Consistent marginals for the spin-(1, ½) Heisenberg two-leg ladder with a field along z and off-diagonal exchange

Each cell n ∈ ℤ has spins aₙ and bₙ of lengths 1 and ½ (ħ = 1), and

H = Σₙ [aₙ·aₙ₊₁ + bₙ·bₙ₊₁ + 0.25 aₙ·bₙ − 0.5 (aᶻₙ + bᶻₙ) + aᶻₙaˣₙ₊₁ + aˣₙaᶻₙ₊₁ + bᶻₙbˣₙ₊₁ + bˣₙbᶻₙ₊₁].

Bound the ground-state energy per cell, e, by requiring a cluster's density matrix to look translation invariant.

Gaps and percentages come from the printed, rounded numbers, unless stated otherwise.

On the consecutive sites a₁, b₁, a₂, b₂, a₃ (written a₁…a₃), sharing each term equally among its copies gives

K = (1/2) (a₁·a₂ + a₂·a₃ + aᶻ₁aˣ₂ + aˣ₁aᶻ₂ + aᶻ₂aˣ₃ + aˣ₂aᶻ₃) + b₁·b₂ + (1/8) (a₁·b₁ + a₂·b₂) − (1/6) (aᶻ₁ + aᶻ₂ + aᶻ₃) − (1/4) (bᶻ₁ + bᶻ₂) + bᶻ₁bˣ₂ + bˣ₁bᶻ₂,

whose translates add up to H. The lowest of the 108 levels of K is −2.9854. So e ≥ −2.986 (bounds are verified and rounded outwards). Averaged over translations, the true state has the same reduced density matrix (marginal) on a₁b₁a₂ and a₂b₂a₃, and minimizing ⟨K⟩ under that condition raises the bound to −2.856. To see what matters, each row below requires one more operator to have the same mean on all its copies in the cluster. Each was picked for its gain and simplicity, from up to 13 tried at that step. Any last rows that gained almost nothing are left out.

operator | copies' means in the previous optimal density matrix | e ≥ | part of the full gain so far | lost if only this row is dropped (from unrounded values)
aᶻₙ | 0.76, −0.65, 0.76 | −2.870 | 89% | 89%
aₙ·bₙ | −0.276, −0.259 | −2.870 | 89% | 0.4%
bʸₙaʸₙ₊₁ | 0.021, 0.012 | −2.870 | 89% | 0.9%
bᶻₙaˣₙ₊₁ | 0.101, 0.111 | −2.869 | 90% | 1%
bˣₙaᶻₙ₊₁ | 0.102, 0.117 | −2.868 | 91% | 1%

The multipliers of these conditions add terms that cancel between translates. Rounded, they give the certificate

K′ = 0.5 a₁·a₂ + 0.5 a₂·a₃ + b₁·b₂ + 0.05 a₁·b₁ + 0.2 a₂·b₂ − 0.15 aᶻ₁ − 0.25 aᶻ₂ − 0.1 aᶻ₃ − 0.25 bᶻ₁ − 0.25 bᶻ₂ + 0.5 (aᶻ₁aˣ₂ + aˣ₁aᶻ₂) + 0.5 (aᶻ₂aˣ₃ + aˣ₂aᶻ₃) + bᶻ₁bˣ₂ + bˣ₁bᶻ₂ + 0.15 bʸ₁aʸ₂ − 0.15 bʸ₂aʸ₃ − 0.15 bᶻ₁aˣ₂ + 0.15 bᶻ₂aˣ₃ − 0.15 bˣ₁aᶻ₂ + 0.15 bˣ₂aᶻ₃.

The lowest of the 108 levels of K′ is −2.8691. So e ≥ −2.870. The last row's −2.868 uses the multipliers before rounding, and the full −2.856 uses all the conditions, in separate certificates.

Matrix-product states of bond dimension χ give e ≤ −2.698 (χ = 2) and −2.722 (χ = 4 to 32). The best product state found has −2.6529, so the correlation energy is about 0.0691. The table's three lower bounds impose no condition, equal means for the terms of H, and equal marginals. The gap from the third to −2.722 is given relative to the correlation energy.

best cluster tried of each length | states | no condition | terms of H | marginals | gap | time
a₁…b₂ | 36 | −3.015 | −3.015 | −3.015 | 424% | 0.4 s
a₁…a₃ | 108 | −2.986 | −2.870 | −2.856 | 194% | 0.2 s
b₁…a₄ | 216 | −2.945 | −2.768 | −2.743 | 30% | 1 s

Hence −2.743 ≤ e ≤ −2.722. The lower bound comes from the marginals on b₁…a₄, by a separate certificate that is not printed. On b₁…a₄, operators outside H close 54% of the gap left at −2.768.

uncertified mean (a selection) | optimum on 5 spins | on 6 | trial state
aₙ·aₙ₊₁ | −1.200 | −1.179 | −1.132
bₙ·bₙ₊₁ | −0.694 | −0.352 | −0.325
aₙ·bₙ | −0.245 | −0.472 | −0.505
aᶻₙ | 0.043 | 0.050 | 0.054
bᶻₙ | 0.006 | 0.061 | 0.047
aᶻₙaˣₙ₊₁ + aˣₙaᶻₙ₊₁ | −0.850 | −0.862 | −0.896
bᶻₙbˣₙ₊₁ + bˣₙbᶻₙ₊₁ | −0.026 | −0.176 | −0.193
bʸₙaʸₙ₊₁ | 0.018 | 0.017 | 0.007

The optimum has entropy 0.15 bits on a₁…a₃ but 2.00 on a₁b₁a₂, a drop that no translation-invariant state can have. On b₁…a₄ the drop is 1.5 bits.

With coefficient g on O = aᶻₙaˣₙ₊₁ + aˣₙaᶻₙ₊₁ + bᶻₙbˣₙ₊₁ + bˣₙbᶻₙ₊₁, equal marginals within a₁…a₃ and freshly optimized trial states with χ ≤ 16 give:

g | e ≥ | e ≤ | product state | gap | ⟨O⟩ at the optimum | in the trial state
0.25 | −2.338 | −2.025 | −1.717 | 102% | −0.429 | −0.671
0.5 | −2.474 | −2.222 | −2.028 | 130% | −0.631 | −0.884
1 | −2.856 | −2.722 | −2.6529 | 194% | −0.876 | −1.088
1.5 | −3.335 | −3.294 | −3.278 | 256% | −1.036 | −1.191
2 | −3.90638 | −3.90623 | −3.90266 | 4.2% | −1.259 | −1.251